A waveguide of width 3 with three bulges

x | 0 | 3 | 5 | 7 | 9 | 15 | 18 | 20 | 26 | 28 | 30 | 32
ceiling | 3 | 5 | 5 | 6 | 6 | 3 | 3 | 5 | 4 | 5 | 2 | 3
floor | 0 | 0 | 0 | 0 | 0 | 0 | 0 | 0 | 0 | 0 | 0 | 0

Two hard walls run straight between these heights, and level beyond them. Bound the eigenvalues λₙ of −∇² below the continuum.

Bounds are rounded outwards (lower ones down, upper ones up), and all levels with the potential V are rounded down. Gaps and percentages come from the printed numbers, and those over 300% keep two significant digits.

The continuum's edge is π²/9 = 1.096623. A cross-section of width w costs at least V = π²/w², so the lowest level of −f″ + Vf is a lower bound. Trial states f(x) times the local transverse ground state instead see W = V + (π²(a² + ab + b²)/3 + (a − b)²/4)/w², where a and b are the floor's and ceiling's slopes. So every level of −f″ + Wf is an upper bound (Born–Huang).

x | w | a, b | Ww²
0 to 3 | 3 to 5 | 0, 2/3 | 31π²/27 + 1/9 = 11.44
3 to 5 | 5 | 0, 0 | π² = 9.870
5 to 7 | 5 to 6 | 0, 1/2 | 13π²/12 + 1/16 = 10.75
7 to 9 | 6 | 0, 0 | π² = 9.870
9 to 15 | 6 to 3 | 0, −1/2 | 13π²/12 + 1/16 = 10.75
15 to 18 | 3 | 0, 0 | π² = 9.870
18 to 20 | 3 to 5 | 0, 1 | 4π²/3 + 1/4 = 13.41
20 to 26 | 5 to 4 | 0, −1/6 | 109π²/108 + 1/144 = 9.968
26 to 28 | 4 to 5 | 0, 1/2 | 13π²/12 + 1/16 = 10.75
28 to 30 | 5 to 2 | 0, −3/2 | 7π²/4 + 9/16 = 17.83
30 to 32 | 2 to 3 | 0, 1/2 | 13π²/12 + 1/16 = 10.75

At the energy edge − κ², the solution that decays on the left starts with f′/f = κ. By Sturm, a level lies lower exactly if f has a node or ends with f′/f < −κ. In unit steps, integrate with each step's least V at κ = 0.86, and with its largest W at κ = 0.82. The integration carries unrounded values.

to x | w there | least V | f′/f | largest W | f′/f
1 | 11/3 | 0.734 | 0.677 | 1.271 | 0.904
2 | 13/3 | 0.526 | 0.510 | 0.851 | 0.713
3 | 5 | 0.395 | 0.364 | 0.609 | 0.531
4 | 5 | 0.395 | 0.295 | 0.395 | 0.326
5 | 5 | 0.395 | 0.257 | 0.395 | 0.223
6 | 11/2 | 0.326 | 0.180 | 0.430 | 0.187
7 | 6 | 0.274 | 0.080 | 0.356 | 0.098
8 | 6 | 0.274 | −0.005 | 0.274 | −0.054
9 | 6 | 0.274 | −0.091 | 0.274 | −0.225
10 | 11/2 | 0.274 | −0.194 | 0.356 | −0.384
11 | 5 | 0.326 | −0.280 | 0.430 | −0.613
12 | 9/2 | 0.395 | −0.336 | 0.531 | −1.251
13 | 4 | 0.487 | −0.312 | 0.672 | node
14 | 7/2 | 0.617 | −0.101 | 0.878 | –
15 | 3 | 0.806 | 0.319 | 1.195 | –
16 | 3 | 1.097 | 0.729 | 1.097 | –
17 | 3 | 1.097 | 0.835 | 1.097 | –
18 | 3 | 1.097 | 0.855 | 1.097 | –
19 | 4 | 0.617 | 0.612 | 1.490 | –
20 | 5 | 0.395 | 0.405 | 0.838 | –
21 | 29/6 | 0.395 | 0.316 | 0.427 | –
22 | 14/3 | 0.422 | 0.290 | 0.458 | –
23 | 9/2 | 0.453 | 0.299 | 0.492 | –
24 | 13/3 | 0.487 | 0.330 | 0.531 | –
25 | 25/6 | 0.526 | 0.373 | 0.574 | –
26 | 4 | 0.568 | 0.423 | 0.623 | –
27 | 9/2 | 0.487 | 0.390 | 0.672 | –
28 | 5 | 0.395 | 0.308 | 0.531 | –
29 | 7/2 | 0.395 | 0.265 | 1.456 | –
30 | 2 | 0.806 | 0.533 | 4.459 | –
31 | 5/2 | 1.579 | 1.024 | 2.689 | –
32 | 3 | 1.097 | 0.887 | 1.721 | –

The first ends above −0.86 with no node, so no level is below 0.3570. The second has a node, so λ₁ ≤ 0.4243. These and finer steps give these levels, where with V only the first is a bound:

step | levels with V | with W
1 | 0.3609, 0.5189, 0.5442, 0.6548, 0.7406, 0.9100, 0.9739 | 0.4174, 0.6181, 0.6472, 0.8908, 0.8979
1/4 | 0.3730, 0.5442, 0.5678, 0.7079, 0.7755, 0.9711, 1.0193 | 0.4003, 0.5901, 0.6168, 0.8305, 0.8468, 1.0828
1/32 | 0.3770, 0.5520, 0.5753, 0.7249, 0.7867, 0.9902, 1.0341 | 0.3958, 0.5825, 0.6087, 0.8138, 0.8342, 1.0682

Cutting off a lead 1.5 widths down with a Robin wall of coefficient κ leaves a tail that costs at least its threshold minus κ². So λₙ is at least the smaller of that and the cut region's n-th level, which finite elements bound by Lehmann–Goerisch. The same functions, with tails that decay at the rate κ, give upper bounds. Binding is the edge minus the upper bound.

n | κ | lower | upper | binding/edge | gap/binding
1 | 0.8401 | 0.390575 | 0.390576 | 64.4% | 0.00014%
2 | 0.7239 | 0.572353 | 0.572355 | 47.8% | 0.00038%
3 | 0.7047 | 0.599822 | 0.599823 | 45.3% | 0.00020%
4 | 0.5621 | 0.780512 | 0.780514 | 28.8% | 0.00063%
5 | 0.5289 | 0.816769 | 0.816771 | 25.5% | 0.00071%
6 | 0.2388 | 1.03955 | 1.03956 | 5.20% | 0.018%
7 | 0.1007 | 1.086454 | 1.086463 | 0.93% | 0.089%

Neumann cuts at x = 0 and 32 leave level 8 at or above 1.243, so exactly seven levels lie below the edge. Of the binding energies of the first seven, in steps of 1/32, V gives 102%, 104%, 105%, 118%, 111%, 187% and 620%, and W gives 99%, 98%, 98%, 89%, 94%, 50% and nothing.